Is there a gap in a qubit chain with the moves 0110 ↔ 1010 and 1011 ↔ 1110?

Each site of an infinite chain has the states |0⟩, |1⟩, and H = Σhᵢ, where hᵢ acts on 4 consecutive sites as 3P₁ + P₂ + P₃, with orthogonal projectors on
P₁: 3|0110⟩ − 2|1010⟩
P₂: |1011⟩ − |1110⟩
P₃: the span of |0010⟩, |1000⟩, |1001⟩
Bound Δ, the infimum of the positive spectrum over all finite defects and domain walls between zero-energy states.

All bounds are rounded outwards (lower ones down, upper ones up).

The moves conserve the count N(1). Up to period 3, the repeating patterns on which no term acts are 0 and 1.

On 5 sites, h₁+h₂ splits the strings on which it acts into connected classes:
00010 (and 9 more with this spectrum): 1
00110 01010 (and 2 more with this spectrum): [[27,−18], [−18,12]]/13, eigenvalues 0, 3
01011 01110 (and 2 more with this spectrum): [[1,−1], [−1,1]]/2, eigenvalues 0, 1
10010: 2
10110 11010 11100: [[67,−36,−13], [−36,24,0], [−13,0,13]]/26, characteristic polynomial x(26x² − 104x + 51), eigenvalues 0, (52 − √1378)/26, (52 + √1378)/26

On 7 sites, h₁+h₂+h₃+h₄ has these lowest classes:
0010110 0011010 0011100 0100110 0101010: [[93,−36,−13,0,0], [−36,78,0,0,−36], [−13,0,13,0,0], [0,0,0,80,−36], [0,−36,0,−36,48]]/26, eigenvalues 0.219, 0.467, 2.30, 3.90, …
the 16 strings connected to 0011011: eigenvalues 0.0471, 0.161, 0.285, 0.392, …
0101100 0110100 0111000 1001100 1010100 (and 1 more with this spectrum): [[67,−36,−13,0,0], [−36,78,0,0,−36], [−13,0,39,0,0], [0,0,0,80,−36], [0,−36,0,−36,48]]/26, eigenvalues 0.191, 1.25, 2.04, 3.66, …
0110111 0111101 1010111 1011101 1101101 1110101 1111001: [[67,−13,−36,0,0,0,0], [−13,13,0,0,0,0,0], [−36,0,37,−13,0,0,0], [0,0,−13,26,0,−13,0], [0,0,0,0,67,−36,−13], [0,0,0,−13,−36,37,0], [0,0,0,0,−13,0,39]]/26, eigenvalues 0.0250, 0.286, 0.646, 1.27, …
1011011 1011110 1101011 1101110 1110011 1110110 1111010 1111100: [[80,−13,−36,0,−13,0,0,0], [−13,26,0,0,0,−13,0,0], [−36,0,37,−13,0,0,0,0], [0,0,−13,26,0,0,−13,0], [−13,0,0,0,39,0,0,0], [0,−13,0,0,0,80,−36,−13], [0,0,0,−13,0,−36,37,0], [0,0,0,0,0,−13,0,13]]/26, eigenvalues 0.0253, 0.362, 0.701, 0.852, …

Lower bounds. Let εₘ be the least nonzero level of m consecutive terms with open ends. Terms more than 3 apart commute, so their products are ≥ 0, and ‖h‖ ≤ 3. Squaring the block and adding its translates, as Knabe did, then gives Δ ≥ (mεₘ − 3² × 3)/(m − 3), which no length below makes positive. A semidefinite program also looks for a γ for which H² − γH splits into positive m-term pieces and positive distant products, so Δ ≥ γ.
m | largest matrix | εₘ ≥ | in the class of | unknowns in the program | γ | seconds
4 | 16 | 0.0250 | 0110111 | 87 | fails (≈ −2.1) | 0.07
5 | 30 | 0.0130 | 01101111 | 338 | fails (≈ −0.13) | 0.2
6 | 59 | 0.0249 | 011011111 | – | not run | 0.1
7 | 117 | 0.0156 | 0110111111 | – | not run | 0.2
8 | 253 | 0.0221 | 01101111111 | – | not run | 0.3

Upper bounds. H maps a finite defect in such patterns only to other shapes and positions of it, and any positive level among these is at least Δ (z is the Bloch phase per step, tried at ±1). A search of hundreds of defects for low levels gave these examples:
- …000 1 000… cannot move. On it H = 2.
- …000 11 000… and …000 101 000… form a closed class, which stays in place. On it 13H = [[40,−18], [−18,38]]. Here the lowest level is (39 − 5√13)/13 ≤ 1.614.
- …111 0 111… only hops, in steps of 2. On it 2H = 2 − z − z⁻¹. Its rank is 0 at z = 1 but 1 at z = −1. So a band rises continuously from zero, as about 2.0 times the squared change in wave number.

Hence Δ = 0, and no block of any length could give a positive bound.